A trapped electron with 32 nuclei, in a field

An electron spin 1/2 has H = 1000 Sᶻ + Σ A S·I (model values, MHz) with 8 × ³⁵Cl (I = 3/2, A = 40), 12 × ³⁵Cl (I = 3/2, A = 30) and 12 × ³⁹K (I = 3/2, A = 24). Bound the lowest energy E at M = Sᶻ + Σ Iᶻ = −59/2, −1/2 and 49/2.

Bounds are rounded outwards (lower ones down, upper ones up), and the pieces' minima and the coefficients in Hψ/ψ are rounded down. Gains and percentages come from the printed bounds.

A star of bonds has no sign problem, so by Perron–Frobenius each group's total spin K is maximal in the lowest state, K = (12, 18, 18). Give each a piece A S·K + βSᶻ − μm, with m = Sᶻ + Kᶻ. These sum to H − μM if Σβ = 1000 + 2μ, and then E ≥ μM + the sum of their minima. Their lower Breit–Rabi levels are −A/4 − μm − ½√(A²(K+½)² + 2Aβm + β²), or AK/2 ± β/2 − μm in the stretched states m = ±(K+½). With μ = 0, β = (447, 307, 246) gives E ≥ −473.964 − 433.125 − 346.695 = −1253.784 at every M.

Barta's bound is E ≥ min Hψ/ψ for any ψ > 0, with the off-diagonal elements made negative. View a group as 2K qubits with n up, and take ψ = Π zⁿ. To the diagonal energy, flip-flops add −Σ|A|z(2K − n)/2 with the electron up, and −Σ|A|n/(2z) with it down.

M = −59/2. The basis state Sᶻ = −1/2, Kᶻ = (7, −18, −18) gives E ≤ −(1000 + 40×7 − 30×18 − 24×18)/2 = −154. With μ = −12 the minima are:
  A = 40, β = 272, at m = −11/2: −10 − 66 − ½√(500² − 119680 + 272²) ≥ −302.000
  A = 30, β = 367, at m = −21/2: −7.5 − 126 − ½√(555² − 231210 + 367²) ≥ −363.448
  A = 24, β = 337, at m = −25/2: −6 − 150 − ½√(444² − 202200 + 337²) ≥ −320.701
So E ≥ −302.000 − 363.448 − 320.701 + 354 = −632.149. With z = (0.72, 0.46, 0.34), Hψ/ψ is at least:
  electron up, Σn = 18: −966.88 + 34.4n₁ + 21.9n₂ + 16.08n₃, least at (0, 0, 18): −677.44
  electron down, Σn = 19: 226 − 47.778n₁ − 47.609n₂ − 47.295n₃, least at (19, 0, 0): −681.782
So E ≥ −681.782 by Barta. Diagonalizing 400 states certifies [−598.63, −598.62], with ⟨Kᶻ⟩ ≈ (−5.73, −10.99, −12.72).

M = −1/2. The basis state Sᶻ = −1/2, Kᶻ = (12, 6, −18) gives E ≤ −(1000 + 40×12 + 30×6 − 24×18)/2 = −614. With μ = −8 the minima are:
  A = 40, β = 242, at m = 5/2: −10 + 20 − ½√(500² + 48400 + 242²) ≥ −288.733
  A = 30, β = 372, at m = 3/2: −7.5 + 12 − ½√(555² + 33480 + 372²) ≥ −341.871
  A = 24, β = 370, at m = −3/2: −6 − 12 − ½√(444² − 26640 + 370²) ≥ −295.217
So E ≥ −288.733 − 341.871 − 295.217 + 4 = −921.821. With z = (1.74, 1.7, 1.02), Hψ/ψ is at least:
  electron up, Σn = 47: −2419.84 + 54.8n₁ + 40.5n₂ + 24.24n₃, least at (0, 11, 36): −1101.7
  electron down, Σn = 48: 226 − 31.495n₁ − 23.824n₂ − 23.765n₃, least at (24, 24, 0): −1101.656
So E ≥ −1101.7 by Barta. Diagonalizing 1537 states certifies [−897.30, −897.29], with ⟨Kᶻ⟩ ≈ (2.32, 0.33, −2.85).

M = 49/2. The basis state Sᶻ = −1/2, Kᶻ = (12, 18, −5) gives E ≤ −(1000 + 40×12 + 30×18 − 24×5)/2 = −950. With μ = −7 the minima are:
  A = 40, β = 230, at m = 15/2: −10 + 52.5 − ½√(500² + 138000 + 230²) ≥ −289.502
  A = 30, β = 367, at m = 15/2: −7.5 + 52.5 − ½√(555² + 165150 + 367²) ≥ −344.829
  A = 24, β = 389, at m = 11/2: −6 + 38.5 − ½√(444² + 102696 + 389²) ≥ −303.340
So E ≥ −289.502 − 344.829 − 303.340 − 171.5 = −1109.171. With z = (4.02, 5.7, 7.37), Hψ/ψ is at least:
  electron up, Σn = 72: −8417.44 + 100.4n₁ + 100.5n₂ + 100.44n₃, least at (24, 12, 36): −1186
  electron down, Σn = 73: 226 − 24.976n₁ − 17.632n₂ − 13.629n₃, least at (24, 36, 13): −1185.353
So E ≥ −1186 by Barta. Diagonalizing 625 states certifies [−1087.758, −1087.757], with ⟨Kᶻ⟩ ≈ (7.82, 9.82, 7.28).

Each bound's distance from the upper end of E's enclosure, relative to that end's gain below the basis state. The last two bounds optimize a log ψ that is quadratic in the n's:
M | gain | pieces | Barta | quadratic, lower | quadratic, upper
−59/2 | 444.62 | 7.5% | 19% | −598.67 (0.011%) | −598.62 (<0.01%)
−1/2 | 283.29 | 8.7% | 72% | −897.85 (0.20%) | −897.29 (<0.01%)
49/2 | 137.757 | 16% | 71% | −1090.44 (1.9%) | −1087.756 (<0.01%)